Closed-form bounds for octalene in the Hubbard model

The molecule is C₁₄H₁₂, with the SMILES C1=CC=CC2=C(C=C1)C=CC=CC=C2. Its 14 carbons, numbered in that order, have one π orbital each, and the 15 bonds are 1–2–…–8, 9–10–11–12–13–14, 1–8, 5–14 and 6–9. The Hamiltonian is H = −t Σ hᵢⱼ + U Σ nᵢ↑nᵢ↓, where hᵢⱼ = Σσ (c†ᵢσ cⱼσ + h.c.) hops along a bond. Here t = 1 and U = 2, so energies are in units of t.

We bracket E₀, the lowest energy of this finite lattice model with 14 π electrons, from the bond graph and its spectrum. Working figures are rounded, while bounds come from interval arithmetic.

Bounds are rounded outwards (lower ones down, upper ones up), and working figures to the nearest. Gaps and percentages come from the printed bounds.

The graph is bipartite, with the seven atoms 1, 3, 5, 7, 9, 11 and 13 on one sublattice and seven on the other, so by Lieb's theorem the ground state has spin 0. Its adjacency matrix A has no zero eigenvalues, and the eigenvalues are ±x, where y = x² solves y⁷ − 15y⁶ + 87y⁵ − 247y⁴ + 352y³ − 222y² + 37y − 1 = 0. So x = 2.26308, 1.80194, 1.59615, 1.51572, 1.24698, 0.44504 and 0.18264. Dropping the repulsion gives E₀ ≥ −2Σx ≥ −18.104.

Langer and Mattis's bound splits H − 7 by spin, into two copies of Tσ + 0.5Σsᵢ(nᵢσ − ½), where Tσ is one spin's hopping and sᵢ = 2nᵢ,−σ − 1 = ±1 is conserved. With s the diagonal matrix of those signs, each is at least −½tr√(A² + 0.25 − 0.5(As + sA)). Changing sign on one sublattice reverses only the last term, so by concavity it can be dropped:
E₀ ≥ 7 − tr√(A² + 0.25) ≈ 7 − 2(2.3177 + 1.8700 + 1.6726 + 1.5961 + 1.3435 + 0.6694 + 0.5323) = −13.0032, and the certified bound is E₀ ≥ −13.004.

Counting closed walks avoids the eigenvalues. From tr A² = 30, Jensen's inequality gives E₀ ≥ 7 − 14√(15/7 + 0.25) ≥ −14.657. The graph has 15 bonds, 18 two-bond paths, 22 three-bond paths and two three-armed stars, so tr A⁴ = 2×15 + 4×18 = 102 and tr A⁶ = 2×15 + 12×18 + 6×22 + 12×2 = 402. The Gauss rule with these moments of y = x² has nodes at the roots of 22y² − 107y + 69, 0.7653 and 4.0984, with weights 8.2137 and 5.7863. It can only overestimate √(y + 0.25), whose fourth derivative is negative, so E₀ ≥ −13.343, which recovers 79% of the 1.653 that Jensen lost.

For upper bounds, let the two spins fill the negative levels of −A with opposite staggered potentials ±Δ. At Δ = 0.4, with ω = √(x² + Δ²), each eigenvalue ±x contributes −x²/ω to the hopping energy and Δ/ω to the total staggered moment.

x | eigenvalues | ω | x²/ω | Δ/ω
2.26308 | 2 | 2.2982 | 2.2285 | 0.1740
1.80194 | 2 | 1.8458 | 1.7591 | 0.2167
1.59615 | 2 | 1.6455 | 1.5483 | 0.2431
1.51572 | 2 | 1.5676 | 1.4656 | 0.2552
1.24698 | 2 | 1.3096 | 1.1874 | 0.3054
0.44504 | 2 | 0.5984 | 0.3310 | 0.6684
0.18264 | 2 | 0.4397 | 0.0759 | 0.9097

The hopping energy is −17.1916, and the moment per atom is m = 0.39607. Each atom's double occupancy is (1 − mᵢ²)/4, and uneven moments only lower the total, so this spin-density wave's repulsion is at most 7(1 − m²) ≈ 5.9019, and E₀ ≤ −11.289.

The free determinant Φ can also be mixed with Σ(nᵢ↑ − ½)(nᵢ↓ − ½)Φ. Φ's bond orders pᵢⱼ = (sign A)ᵢⱼ are 0.587 (1–2), 0.672 (1–8), 0.594 (3–4), 0.637 (4–5) and 0.263 (5–6) up to symmetry. Before rounding, they have Σp⁴ = 2.295 over all pairs and Σp³ = 3.512 over bonds. By Wick's theorem the new state has norm² v = (14 + 2×2.295)/16 = 1.162, and lies (18.103 + 2×3.512)/(4v) = 5.406 above Φ. This two-state mixture has about −11.103 + 2.703 − √(2.703² + 4v), and gives E₀ ≤ −11.857.

With the two-state mixture, −13.004 ≤ E₀ ≤ −11.857, a gap of 9.7% of that state's binding energy from separate atoms. Redoing the closed-form constructions at other U, with Δ retuned (to 0, the free determinant, for U ≤ 1), gives:

U | E₀ ≥ | ≤ spin-density wave | ≤ two-state mixture | gap to the best of these
0.5 | −16.514 | −16.353 | −16.406 | 0.66%
1 | −15.180 | −14.603 | −14.810 | 2.5%
4 | −9.888 | −6.943 | −6.488 | 42%
8 | −6.390 | −3.677 | 3.564 | 74%
16 | −3.572 | −1.865 | 23.144 | 92%